Bose–Hubbard model on the honeycomb bilayer at filling 3/2

Each site of the infinite honeycomb bilayer (one layer directly above the other) holds any number of bosons, n = b†b. A site has 3 in-plane bonds and 1 interlayer bond.
H = −Σ_in-plane K_ij − 2 Σ_interlayer K_ij + Σ u_i, with K_ij = b_i†b_j + h.c. and u = 10n(n − 1).
Bound e, the lowest energy per site at mean density ⟨n⟩ = 3/2.

Bounds and percentage ranges are rounded outwards (lower ends down, upper ends up). Gaps and other percentages come from the printed numbers.

Anderson's bound writes H as a sum of overlapping cluster Hamiltonians h, each at least its lowest level. A chemical potential handles the density: replacing u by v = u − 13n shifts e by −19.5. Each h conserves N = Σ n, so small N can be diagonalized (levels at or near the minimum are rounded down, to certified floors). For the tail of large N, h is bounded by a sum of one-site floors, since ±K_ij ≤ n_i + n_j.
An in-plane bond has h = −K₁₂ + 0.2(v₁ + v₂). On |2, 1⟩, |3, 0⟩ (symmetrized) it is [−5.8, −√3; −√3, 4.2]. For N = 0…4 the lowest levels are 0, −3.6, −6.028, −6.0916, −4.457. For whole n the floor is 2n² − 5.6n ≥ 5n − 13.8 on each end, so h ≥ 5N − 27.6, which is at least −2.6 from N = 5 on.
An interlayer bond has 2 times the h of an in-plane bond.
So e ≥ 19.5 + 3/2 × (−6.0916) + 1/2 × (−12.1832) ≥ 4.271.

For the star of bonds around a site, let h be 0.58u − 10.25n at the centre, plus the mean of 0.25u − 4.25n − 1.5K over its 3 in-plane neighbours, plus 0.17u − 2.95n − K for its interlayer neighbour. For N = 0…13 the lowest levels are 0, −10.466, −13.955, −16.047, −17.791, −19.237, −20.223, −20.63, −20.634, −20.254, −19.392, −18.021, −16.221, −13.983. For whole n the floor is 5.8n² − 18.55n ≥ 3n − 19.9 on the centre, (5/6)n² − 2.75n ≥ 3n − 9.75 on each of 3 tips and 1.7n² − 5.65n ≥ 3n − 10.65 on one tip, so h ≥ 3N − 59.8, which is at least −17.8 from N = 14 on. The stars add up to H with u replaced by u − 17.45n, so e ≥ 26.175 − 20.634 ≥ 5.541.

Trial states bound e from above. The best Gutzwiller product of one-site states that was found has probabilities P(0), P(1), … ≈ 0.019, 0.498, 0.447, 0.035, 0.001, <0.001, … with |⟨b⟩| = 0.99. From its unrounded amplitudes, on-site energy 11.119 and hopping −4.91 give e ≤ 6.209. Products of clusters of 2 sites, holding all the interlayer bonds, give 6.067. Those of 4 sites, holding 1/3 of the in-plane bonds and all the interlayer bonds, give 6.021.

In the table, a cluster's bonds first have equal weights within a class, each with its share of its ends. Then each u, n and bond gets its own weight. The chemical potential is optimized for every entry. Sectors up to the listed N are certified one by one, on symmetric states, which hold the lowest level by Perron–Frobenius. Gaps from the reweighted bounds to 6.021 are relative to T = 5.03, the size of the hopping energy in the cluster product.
clusters | sites | N ≤ | states in the largest sector | e ≥ (equal) | e ≥ (reweighted) | gap | seconds
bonds | 2, 2 | 24 | 13 | 4.271 | 4.271 | 35% | 0.1
4-rings | 4 | 10 | 76 | 5.243 | 5.243 | 15% | 0.04
stars | 5 | 13 | 564 | 5.532 | 5.545 | 9.5% | 0.3
two 4-rings on one bond | 6 | 15 | 3936 | 5.515 | 5.560 | 9.2% | 0.6

Once averaged over the lattice's symmetries, a state has the same ⟨n⟩, ⟨u⟩ and ⟨K⟩ throughout each class, and reweighting exploits that. The optimum of the equally weighted two 4-rings on one bond has these uncertified averages:
part | averages | its best share of the class's u or K
α: 4 sites of degree 2 | ⟨n⟩ = 1.50, ⟨u⟩ = 10.89 | 0.33
β: 2 sites of degree 3 | ⟨n⟩ = 1.50, ⟨u⟩ = 11.00 | 0.67
4 in-plane bonds α–β | ⟨K⟩ = 2.16 | 1.00
2 interlayer bonds α–α | ⟨K⟩ = 2.22 | 0.21
1 interlayer bond β–β | ⟨K⟩ = 2.10 | 0.79
After reweighting, ⟨u⟩ = 10.95 on sites, ⟨K⟩ = 2.14 on in-plane bonds and ⟨K⟩ = 2.18 on interlayer bonds. Leaving the weights of n, of u or of the bonds unoptimized gives 5.527, 5.522 or 5.517. With all weights free, also making equivalent sites agree on every P(n) up to n = 5 adds nothing visible. At the reweighted optimum (5.560) the 6-site cluster has N = 9, and P(n) ≈ 0.018, 0.493, 0.460, 0.029, <0.001, … on a site of degree 3, against 0.018, 0.497, 0.452, 0.033, <0.001, … in the cluster product. Thus 5.560 ≤ e ≤ 6.021, and the Gutzwiller bound is too high by 3.7% to 13% of T.

With the hopping scaled by s, using reweighted two 4-rings on one bond:
s | e ≥ | Gutzwiller e ≤ | its largest |⟨b⟩|
1/4 | 9.114 | 9.293 | 0.80
1/2 | 8.056 | 8.416 | 0.88
3/4 | 6.862 | 7.379 | 0.94
5/4 | 4.172 | 4.931 | 1.03
3/2 | 2.715 | 3.568 | 1.06
2 | −0.356 | 0.647 | 1.10
As e is concave in s, the true hopping energy at s = 1 is at least (−0.356 − 6.021)/1 = −6.377 and at most (6.021 − 9.114)/0.75 = −4.124.